A local average in the three-state Potts antiferromagnet in a field on the medial martini lattice

The infinite medial martini lattice has sites A to F in each cell (x,y). The bonds are A–B, A–C, A–E(1,−1), A–F(0,−1), B–C, B–D, B–E, C–D, C–F, D–E, D–F, E–F(−1,0) and their translates, where a bare letter means cell 0. Each site has a colour a, b or c. δᵢⱼ is 1 for equal colours, uᵢ is 1 for colour a, and both are otherwise 0. The Boltzmann weight has a factor (1/2)^δᵢⱼ for each bond and 3^uᵢ for each site. Bound ⟨uᵢ⟩ on site D, averaged over the lattice's symmetries, in any periodic Gibbs state.

Bounds are rounded outwards (lower ones down, upper ones up), and the gaps between them come from the printed numbers.

Averaging over lattice symmetries and exchanging b and c keeps a state Gibbs. In a Gibbs state any finite set of free sites has Boltzmann probabilities given its boundary (the Dobrushin–Lanford–Ruelle equations), but the boundary's distribution is unknown. So any quantity's average lies between its least and greatest conditional mean, and terms that average to zero by symmetry may be added to it first. The tables give these conditional means, with one boundary state for each distinct row of means, and in each ⟨X⟩ is the wanted average.

Let site 0 = B be free, with the boundary 1 = A, 2 = C, 3 = D, 4 = E. Take X = u₀ and Y = (u₂ + u₃)/2. By symmetry ⟨X⟩ = ⟨Y⟩.
boundary | odds a:b:c | X | Y | X − (1/4)(X − Y) | X − (7/22)(X − Y)
aaaa | 3:16:16 | 3/35 | 1 | 0.314 | 0.377
aaab | 3:4:8 | 1/5 | 1 | 0.400 | 0.455
aaba | 3:4:8 | 1/5 | 1/2 | 11/40 | 0.295
aabb | 3:1:4 | 3/8 | 1/2 | 0.406 | 0.415
aabc | 3:2:2 | 3/7 | 1/2 | 0.446 | 0.451
abba | 3:1:4 | 3/8 | 0 | 0.281 | 0.256
abbb | 12:1:8 | 4/7 | 0 | 0.429 | 0.390
abbc | 6:1:2 | 2/3 | 0 | 0.500 | 0.455
abca | 3:2:2 | 3/7 | 0 | 0.321 | 0.292
baab | 3:1:4 | 3/8 | 1 | 0.531 | 0.574
baac | 3:2:2 | 3/7 | 1 | 0.571 | 0.610
babb | 12:1:8 | 4/7 | 1/2 | 0.554 | 0.549
babc | 6:1:2 | 2/3 | 1/2 | 0.625 | 27/44
bbbb | 48:1:16 | 48/65 | 0 | 0.554 | 0.503
bbbc | 24:1:4 | 24/29 | 0 | 0.621 | 0.564
bbcc | 12:1:1 | 6/7 | 0 | 0.643 | 0.584
X − (1/4)(X − Y) is least at aaba, so ⟨X⟩ ≥ 11/40. X − (7/22)(X − Y) is greatest at babc, so ⟨X⟩ ≤ 27/44.

Let sites 0 = B, 1 = C and 2 = D be free, with the boundary 3 = A, 4 = E, 5 = F. Take X = (u₀ + u₁ + u₂)/3.
boundary | X
aaa | 1755/6011
aab | 0.395
abb | 0.490
abc | 287/585
bbb | 0.588
bbc | 2016/3377
X is least at aaa, so ⟨X⟩ ≥ 1755/6011. X is greatest at bbc, so ⟨X⟩ ≤ 2016/3377.

Using every such identity gives a linear program for the boundary states' probabilities. Each row below adds one set of free sites, which replaces any that it contains. Gaps are relative to |⟨uᵢ⟩ − 1/3|, the distance from random states, which is 0.123 at the last row's midpoint.
region added | unknowns | ⟨uᵢ⟩ ≥ | ⟨uᵢ⟩ ≤ | gap | time
each single site | 50 | 0.445 | 0.469 | 20% | 0.01 s
B, C | 53 | 0.450 | 0.462 | 9.8% | 0.01 s
A, B | 150 | 0.4546 | 0.4576 | 2.4% | 0.03 s
E(1,−1), A | 220 | 0.4546 | 0.4576 | 2.4% | 0.06 s
B, C, D | 198 | 0.4546 | 0.4576 | 2.4% | 0.04 s
A, B, C | 146 | 0.4552 | 0.4571 | 1.5% | 0.03 s
A, B, C, D | 95 | 0.4554 | 0.4569 | 1.2% | 0.02 s
A, B, C, D, E | 140 | 0.45596 | 0.45638 | 0.34% | 0.1 s
B(0,−1), C(0,−1), D(0,−1), F(0,−1), A, B | 435 | 0.456101 | 0.456188 | 0.071% | 3 s

In row 7, the range is [0.3453, 0.5626] from one region and its own symmetries alone, [0.4508, 0.4590] with identities between single sites and [0.4554, 0.4569] with those between pairs. The largest shifts, in total variation, that each neighbour alone can cause in a site's distribution sum to as much as 4×7/24 ≈ 1.17, so Dobrushin's criterion does not apply. With the weight (1/2)^(δᵢⱼ) changed to w^(δᵢⱼ), row 7 gives [0.3832, 0.4089] at w = 1/5, [0.4186, 0.4264] at w = 1/3, [0.4945, 0.4948] at w = 2/3 and [0.5314, 0.5316] at w = 4/5.